Rydberg blockade on a rectified pentagonal prism, at detuning Δ = 2

Among 15 atoms, the blockaded pairs are the path 1–2–…–15, 1–3, 1–7, 1–15, 2–5, 2–6, 3–12, 4–10, 4–12, 5–10, 6–8, 7–15, 8–14, 9–11, 9–14, 11–13, 13–15. No such pair may be doubly excited. In units of half the Rabi frequency, H = −Σ σˣᵢ − Δk on the allowed configurations, where k counts excited atoms and Δ = 2. Bound the lowest energy E₀.

Bounds, including those on Hψ/ψ, ⟨k⟩ and the cliques' levels, are rounded outwards (lower ones down, upper ones up). Widths come from the printed bounds.

Keeping the blockade only inside the cliques {1,7,15}, {2,5,6}, {3,4,12}, {8}, {9,10,11}, {13,14} enlarges the space, which can only lower the energy. Each clique is then a superatom whose drive grows as √size, with lowest level −(2 + √(4 + 4×3))/2 = −3, −(2 + √(4 + 4×2))/2 > −2.733 and −(2 + √(4 + 4×1))/2 > −2.415, so E₀ ≥ −4×3 − 2.733 − 2.415 = −17.148.

Off-diagonal elements are ≤ 0, so E₀ ≥ min Hψ/ψ for any ψ > 0 (Barta). The N(k) configurations with k excitations leave at most F(k) atoms free to be excited. Take ψ = 1ᵏ. Then Hψ/ψ (last column) is lowest for an excited set that leaves the most free:
k | N | such a set | its free atoms | F | −k − 2k − F ≥
0 | 1 | {} | {1…15} | 15 | −15
1 | 15 | {1} | {4,5,6,8…14} | 10 | −13
2 | 75 | {1,6} | {4,9…14} | 7 | −13
3 | 145 | {1,4,6} | {9,11,13,14} | 4 | −13
4 | 95 | {1,4,6,9} | {13} | 1 | −13
5 | 11 | {1,4,6,9,13} | {} | 0 | −15
So this ψ gives E₀ ≥ −15.00. From above, ψ = 1.2ᵏ weights the rows by N×1.44ᵏ ≈ 1, 21.6, 156, 433, 408, 68.1. The unrounded weights give ⟨k⟩ ≥ 3.315, so E₀ ≤ −(2 + 2/1.2)⟨k⟩ ≤ −12.15.

Now let ψ be any function of k. Barta gives E₀ ≥ −13.24 if every ratio r(k) = ψ(k+1)/ψ(k) has F(k)r(k) ≤ 13.24 − 2k − k/r(k−1). Rounding each down:
  r(0) = 13.24/15 → 0.882
  r(1) = (13.24 − 2 − 1/0.882)/10 → 1.01
  r(2) = (13.24 − 4 − 2/1.01)/7 → 1.037
  r(3) = (13.24 − 6 − 3/1.037)/4 → 1.086
  r(4) = (13.24 − 8 − 4/1.086)/1 → 1.556
and finally 13.24 − 10 − 5/1.556 ≈ 0.027 ≥ 0. This is a tridiagonal eigenproblem with squared off-diagonals (k+1)F(k) = 15, 20, 21, 16, 5. Rayleigh's upper bound replaces F(k) by its mean (k+1)N(k+1)/N(k), giving 15, 2²×75/15 ≈ 20.0, 3²×145/75 ≈ 17.4, 4²×95/145 ≈ 10.5, 5²×11/95 ≈ 2.89.

Barta's and Rayleigh's bounds, each optimized separately, with parameters counted after symmetry and widths relative to the 2.5594 that driving provably gains below −10:
  ψ(k), from the two tridiagonal eigenvalues (5 parameters): [−13.2339, −12.3000], 36%
  a factor per excited atom (2 parameters): [−15.0000, −12.3014], 105%
  × a function of k (6 parameters): [−13.2339, −12.3934], 33%
  × a factor per free atom (8 parameters): [−12.7374, −12.5002], 9.3%
  × second-neighbour pair factors (11 parameters): [−12.6850, −12.5537], 5.1%
  eigenvector (all 342 configurations): [−12.5595, −12.5594]

Elsewhere ψ(k) gives [−3.04, −3.01] at Δ = −4, [−7.58, −7.11] at Δ = 0 and [−100.26, −100.14] at Δ = 20. For large Δ the ends approach −5Δ − 5/Δ and −5Δ − 2.89/Δ.